6 + 4 unequal charges on the sphere S² with the logarithmic repulsion −ln r

10 classical particles lie on the unit sphere in ℝ³: 6 of kind A with charge q = 1 and 4 of kind B with charge q = 3. A pair at chord distance r has the energy qq′ times −ln r. Enclose the lowest total energy E₀.

Bounds are rounded outwards (lower ones down, upper ones up). Unless stated otherwise, gaps come from the printed bounds.

With t = x·y = 1 − r²/2, two unit charges have f(t) = −½ ln(2 − 2t). The zonal polynomials of S² are P₁ = t, P₂ = (3t² − 1)/2, P₃ = (5t³ − 3t)/2, P₄ = (35t⁴ − 30t² + 3)/8, … By the addition theorem, Σ_ij z_i z_j P_k(t_ij) ≥ 0 for any weights z.

First take z = q. Then any h = Σ c_k P_k ≤ f with c₁, c₂, … ≥ 0 gives E₀ ≥ [324c₀ − 42h(1)]/2, as Σq = 18 and Σq² = 42. That is the Delsarte–Yudin problem for M = 54/7 ≈ 7.714 equal particles. If their low multipoles vanished, a particle's partners would have Σ t^j = M⟨t^j⟩ − 1, with the uniform average ⟨t^j⟩, that is −1, 1.5714, −1, 0.5429, … The best h of degree m touches f at the nodes t of their Gauss or Radau rule, with weights w, and proves 21 Σ w f. The table uses the unrounded t and w.
m | t (w) | f(t) | lower bound
1 | −0.149 (6.71) | −0.4160 | −58.66
2 | −1 (1.52), 1/10 (5.19) | −0.6931, −0.2939 | −54.18
3 | −0.745 (2.51), 0.207 (4.21) | −0.6249, −0.2309 | −53.314

A single h touches f at the same t for all pairs, whatever their charges. Instead give pairs of the kinds a and b their own h_ab = c_ab + Σ G_k[a, b] P_k ≤ f. If the matrices G_k are positive semidefinite, each multipole term T_k = ½ Σ_ij q_i q_j G_k[a_i, a_j] P_k(t_ij) is nonnegative, and E is a constant plus Σ_pairs qq′(f − h_ab) + Σ T_k. A certificate of degree 4, checked in interval arithmetic, is
h_AA = −0.23149 + 0.6537 P₁ + 0.2749 P₂ + 0.1226 P₃ + 0.0397 P₄
h_AB = −0.2549 + 0.5865 P₁ + 0.1919 P₂ + 0.0511 P₃ + 0.0034 P₄
h_BB = −0.27988 + 0.5263 P₁ + 0.134 P₂ + 0.0213 P₃ + 0.0003 P₄
The G_k pass an exact positivity test, with determinants 6.0×10⁻⁵, 1.1×10⁻⁵, 1.7×10⁻⁷, 3.5×10⁻⁷. The constant is qq′c_ab for each pair, less ½q² Σ_k G_k[a, a] for each particle:
E₀ ≥ 15 × (−0.23149) + 72 × (−0.2549) + 54 × (−0.27988) − 3 × 1.0909 − 18 × 0.6819 = −52.48557.

Semidefinite programs give the best certificates. The middle columns are the dual optimum's nearest shell with at least 0.05 partners, as t (partners), and are uncertified.
degree | A around A | A around B | B around B | lower bound | seconds
1 | 0.024 (5) | −0.106 (6) | −0.253 (3) | −58.41 | 0.07
2 | 0.36 (4.59) | 0.16 (4.1) | −0.086 (2.69) | −53.76 | 0.1
4 | 0.619 (2.55) | 0.284 (3.48) | −0.073 (2.49) | −52.482 | 0.2
5 | 0.624 (2.09) | 0.312 (3.55) | −0.051 (2.17) | −52.3922 | 0.2
9 | 0.627 (1.87) | 0.32 (3.61) | −0.026 (1.91) | −52.3591 | 0.4
16 | 0.627 (1.84) | 0.32 (3.64) | −0.026 (1.89) | −52.3590 | 0.9

The best of 800 numerical descents (point group Cs) has its nearest pairs in these ranges (up to four in a row).
pairs | t (partners) | energy of all such pairs
A around A | 0.71 to 0.66 (1), 0.57 (0.67), 0.42 (0.67), −0.13 to −0.17 (1) | −3.46473
A around B | 0.36 to 0.28 (3.25), −0.2 (0.5), −0.42 (0.25), −0.61 (0.5) | −25.02595
B around B | 0.002 to −0.04 (2), −0.71 (1) | −23.82881
So −52.3590 ≤ E₀ ≤ −52.3194. Relative to the correlation energy (the 25.09 saved over random positions), the gap is 4.0% with a single h of degree 3, and with matrices 24% at degree 1, 5.7% at 2, 0.65% at 4, 0.29% at 5, 0.16% at 9 and 0.16% at 16.

From unrounded values, the last gap comes from f − h on AA pairs (22%), T₆ (22%), f − h on AB pairs (17%), T₄ (12%) and other terms, each no larger (27% in all). In the degree-16 certificate, the top eigenvectors of G₁, G₂, …, times the charges, weight a B 2.65, 1.98, 1.08, 0.05, −0.99 times as much as an A, against the charge ratio 3.